O(3) quantum rotors on the simple cubic lattice

Each site of the infinite simple cubic lattice has a unit vector n with 3 components, whose squared angular momentum L² has levels l(l + 1). A site has 6 neighbours.
H = ½ Σ L_i² − (1/8) Σ_⟨ij⟩ n_i·n_j.
Bound the ground-state energy per site, e.

Bounds are rounded outwards (lower ones down, upper ones up). Gaps come from the printed bounds.

Write the coupling as −(3/8)n·γn, where the matrix γ has 1/6 on bonds. Then −1 ≤ γ ≤ 1, and dropping L² gives e ≥ −3/8. Next give each bond the share |γ_ij| of its ends' kinetic energy. Its ground state is rotation invariant, and there it is |γ_ij| times the pendulum L² − ¾ cos θ, with cos θ = n_i·n_j, which is tridiagonal on the zonal harmonics C_l, since cos θ C_l = ((l + 1)C_(l+1) + l C_(l−1))/(2l + 1). Its off-diagonal entries are negative, so putting any positive numbers in place of the C_l bounds it by the least ratio of a row's value to its C_l. Successive ratios C_l/C_(l−1) = 0.121, 0.0494, 0.0276, 1, 1, … give at least −0.09084. The shares add up to ½ per site, so e ≥ −0.0455.

Completing a square gives L_i² ≥ div F_i − F_i² for any tangent field F_i. For a matrix B = b(γ), let F_i be the part of (Bn)_i tangent to the sphere, and s = n_i·(Bn)_i. Then L_i² ≥ 2(B_ii − s) + s² − (Bn)_i², and s² − 2s ≥ −1. What is left of H is a quadratic form in unit vectors, which its extreme eigenvalue bounds, so
e ≥ tr b − 1/2 − ½ max(b² + ¾γ),
with the trace taken per site and the maximum over −1 ≤ γ ≤ 1. Closed walks give tr γ² = 6/6² = 1/6, tr γ⁴ = 90/6⁴ and tr γ⁶ = 1860/6⁶, while tr γ = tr γ³ = tr γ⁵ = 0.
b = 1.103 − 0.34γ has tr b = 1.103 and b² + ¾γ = 1.216609 − 0.00004γ + 0.1156γ² ≤ 1.3323, so e ≥ −0.0632.
b = 1.06 − 0.364γ − 0.083γ² has tr b ≈ 1.04617 and b² + ¾γ = 1.1236 − 0.02168γ − 0.043464γ² + 0.060424γ³ + 0.006889γ⁴ ≤ 1.1258, so e ≥ −0.0168.
b = 1.046 − 0.359γ − 0.074γ² − 0.027γ³ has tr b ≈ 1.03367 and b² + ¾γ = 1.094116 − 0.001028γ − 0.025927γ² − 0.003352γ³ + 0.024862γ⁴ + 0.003996γ⁵ + 0.000729γ⁶ ≤ 1.0942, so e ≥ −0.0135.
The spherical model's b = √(1.075 − ¾γ) has tr b ≥ 1.02551 by Gauss quadrature, so e ≥ −0.0120.

From above, independent rotors with |ψ|² = exp(κ cos θ) have ⟨cos θ⟩ = m(κ) = coth κ − 1/κ and energy ¼κm − (3/8)m². No κ that was tried goes below 0. Let h = ¾γn. The Jastrow state |ψ|² = exp(½β Σ n·h) has, by parts, the energy (¼β − ½)⟨n·h⟩. Take β = 0.97. Given the neighbours, n·h has the mean |h|m(β|h|). As m(x)/x falls, |h| ≤ 3/4, and ⟨h²⟩ ≥ 3/32 by Griffiths' inequality, ⟨n·h⟩ ≥ (1/8)m(0.7275) ≥ 0.02929, and e ≤ −0.0075. If |ψ|² is the distribution of the directions of correlated Gaussian vectors, the bound is only −0.0056.

The table collects the lower bounds, by the degree of b. Gaps to −0.0075 are relative to the best trial state's |e|, 0.0075.
method | e ≥ | gap | seconds
single bonds | −0.0455 | 507% | –
degree 1 | −0.0632 | 743% | 0.005
degree 2 | −0.0168 | 124% | 0.007
degree 3 | −0.0135 | 80% | 0.01
degree 5 | −0.0121 | 61% | 0.01
degree 8 | −0.0120 | 60% | 0.02
square root | −0.0120 | 60% | 0.1
So −0.0120 ≤ e ≤ −0.0075. Second-order perturbation theory gives −(3 × 1/64)/6 ≈ −0.0078, which isn't excluded. Spin waves give −3/8 + 0.844 ≈ 0.47, above a trial state.
The structure factor S(k) averages to n² = 1 over the zone. For k ≠ 0, reflection positivity caps each component's susceptibility at 1/ε, with ε = ¾(1 − γ(k)), and its double commutator with H is 2/3. So S(k) ≤ ½√(6/ε), whose average is at most ½√6 × 1.29. That is 1.58, which doesn't prove long-range order.

With N components, the coupling scaled as N(N − 1), and the better lower bound's gap relative to the size of the upper bound:
N | factor | e ≥ (bonds) | e ≥ (square root) | e ≤ | state | gap
2 | 1/3 | −0.01526 | −0.00544 | −0.00252 | Jastrow | 116%
5 | 10/3 | −0.1518 | −0.0331 | −0.0249 | Jastrow | 33%
9 | 12 | −0.5403 | −0.1068 | −0.0895 | Jastrow | 19%
16 | 40 | −1.801 | −0.337 | −0.297 | Jastrow | 13%
32 | 496/3 | −7.386 | −1.348 | −1.263 | Gaussian | 6.7%